Eleven spin-½ electrons on Haldane's sphere at 2l = 11 with V₀, V₁ and V₂ repulsion, total spin 9/2

N = 11 spin-½ electrons share the 12 orbitals of one Landau level on a sphere, a finite shell with l = 11/2. That is one flux quantum above the value 2l = N − 1 of the ferromagnetic ν = 1 state. With n_m the number of pairs of angular momentum 2l − m (spin triplets for odd m, singlets otherwise), and Haldane's pseudopotentials V_m as coefficients,
H = n₀ + n₁ + n₂.
Bound the lowest energy E with total spin S = 9/2.

After allowing for any numerical error, bounds are rounded outwards (lower ones down, upper ones up), and the certificate's constant down. Gaps come from the printed numbers, and the shares of the excess are rounded to sum to 100%.

The 12 numbers n_m ≥ 0 sum to 55, of which S(S + 1)/2 + 3N(N − 2)/8 = 99/2 are triplets. Spread evenly over the pair states they give 18.712, the mean energy of all 780 states with S = S_z = 9/2. The best S = 9/2 vector in 51 occupation states (20 ms) gives E ≤ 16.772. Gaps to the upper bound are given as shares of the 1.940 gained below that mean.

Minimizing ⟨H⟩ over mean n_m, under conditions that every state obeys, bounds E from below. The rank-k density multipole has the square G_k = 11 + 2 Σ R_k(m) n_m ≥ 0, where the 6j symbol in R_k(m) = 12(−1)^m{11/2 11/2 11−m; 11/2 11/2 k} makes it a polynomial in x = (11 − m)(12 − m)/71.5 − 1: R₁ = x, R₂ = (429 x² + 6 x − 143)/280. The spin density gives G′_k = 33 + 2 (Σ_triplet − 3 Σ_singlet) R_k n_m ≥ 0.
The G_k with k ≤ 1 leave the bound at the trivial 0.
With G₁ and G₂ alone, the minimum 6.054 has n₀ = 5.5, n₁ ≈ 0.555, n₃ ≈ 38.23 and n₁₁ ≈ 10.72, where R₂ ≈ 0.604, −0.055, −0.510, 1.000 and G₁ = G₂ = 0.
With G₁, …, G₃ alone, the minimum 7.821 has n₀ = 5.5, n₁ ≈ 2.32, n₃ ≈ 33.78, n₇ ≈ 3.23 and n₉ ≈ 10.17, where R₃ ≈ 0.363, −0.429, −0.049, 0.176, −0.532 and G₁ = G₂ = G₃ = 0.
With G₁, …, G₆ alone, the minimum 7.942 has n₀ = 5.5, n₁ ≈ 2.44, n₃ ≈ 33.28, n₇ ≈ 6.85, n₉ ≈ 1.93 and n₁₁ ≈ 5.00, where R₆ ≈ 0.025, −0.165, −0.275, −0.087, −0.259, 1.000 and G₁ = G₂ = G₃ = G₆ = 0.
With G₁, …, G₈ alone, the minimum 12.630 has n₀ = 5.5, n₁ ≈ 7.13, n₃ ≈ 16.55, n₅ ≈ 17.48, n₇ ≈ 4.73, n₉ ≈ 1.37 and n₁₁ ≈ 2.23, where R₈ ≈ 0.001, −0.016, −0.241, −0.275, 0.395, −0.510, 1.000 and G₁ = G₂ = G₅ = G₇ = G₈ = 0.
Each row gives the bound, and the multipole that its minimum violates most (relative to its constant term), both from unrounded n_m.
conditions | E ≥ | gap | worst multipole | time
G_k, k ≤ 1 | 0.000 | 865% | G₂ = −39 | <1 ms
G_k, k ≤ 2 | 6.054 | 552% | G₇ = −41 | <1 ms
G_k, k ≤ 3 | 7.821 | 461% | G₆ = −14 | <1 ms
G_k, k ≤ 4 | 7.821 | 461% | G₆ = −14 | <1 ms
G_k, k ≤ 5 | 7.821 | 461% | G₆ = −14 | <1 ms
G_k, k ≤ 6 | 7.942 | 455% | G₇ = −28 | 1 ms
G_k, k ≤ 8 | 12.630 | 214% | G₉ = −9.2 | 2 ms
G_k, k ≤ 10 | 12.936 | 198% | G′₁ = −6.7 | 2 ms
all G_k, G′_k | 13.157 | 186% | all ≥ 0 | 6 ms

A rounded certificate for the full linear program subtracts
0.457 G₁ + 0.2462 G₂ + 0.2358 G₇ + 0.2149 G₈ + 0.0024 G₉ + 0.0331 G′₁ + 0.4408 (triplets − 99/2)
from H, leaving the constant 8.00800 and pair energies ≥ 0.09340. So E ≥ 55·0.09340 + 8.00800 ≥ 13.145. The best trial state's excess of 3.627 over that sits, by unrounded values, in G′₁ (20%), G₈ (19%), G₂ (19%), G₇ (19%), n₆ (11%) and n₂ (8%), with the other 4% in smaller terms. The unrounded certificate, which isn't printed, proves the stronger 13.157.

For cubic O, O†O + OO† has no three-body part, so it constrains the n_m too. Its positivity for O = a†a†a† (T1: 28 blocks up to 4×4, 30 ms) gives 14.356 (gap 125%). Adding O = a†a†a (T2: 33 blocks up to 12×12, 90 ms) gives 15.250 (gap 78%). In all, 15.250 ≤ E ≤ 16.772, with the lower bound from the run with T2, whose own certificate isn't printed.

The mean n_m for m ≤ 9 at each optimum, and the structure factor from all the unrounded n_m (uncertified):
m | x | spread evenly | linear program | + T1, T2 | best trial
0 | 0.85 | 1.62 | 3.71 | 2.07 | 1.68
1 | 0.54 | 15.75 | 9.45 | 12.64 | 14.73
2 | 0.26 | 1.34 | 0 | 0.54 | 0.36
3 | 0.01 | 12.75 | 18.12 | 15.85 | 12.91
4 | −0.22 | 1.06 | 1.79 | 1.95 | 1.95
5 | −0.41 | 9.75 | 11.27 | 9.98 | 10.33
6 | −0.58 | 0.78 | 0 | 0.40 | 0.73
7 | −0.72 | 6.75 | 5.40 | 6.01 | 7.16
8 | −0.83 | 0.49 | 0 | 0.19 | 0.36
9 | −0.92 | 3.75 | 3.96 | 4.05 | 3.70
G_k/11 for k = 1, …, 11, linear program: 0, 0, 0.93, 1.52, 0.39, 0.22, 0, 0, 0, 0.35, 0.10.
+ T1, T2: 0.01, 0.07, 0.49, 0.97, 0.30, 0.16, 0.11, 0.14, 0.22, 0.29, 0.21.
Best trial: 0.002, 0.25, 0.51, 0.37, 0.19, 0.20, 0.26, 0.29, 0.27, 0.17, 0.29.

The same conditions, spin by spin:
S | E ≥ | E ≤
1/2 | 13.004 | 14.288
3/2 | 13.278 | 14.968
5/2 | 13.747 | 15.518
7/2 | 14.404 | 16.384
9/2 | 15.250 | 16.772
11/2 | 16.482 | 17.501
The ground state must have S = 1/2, 3/2 or 5/2. A Zeeman term −B S_z forces S = 11/2 when B > 2.251, and can't when 0 ≤ B < 0.438.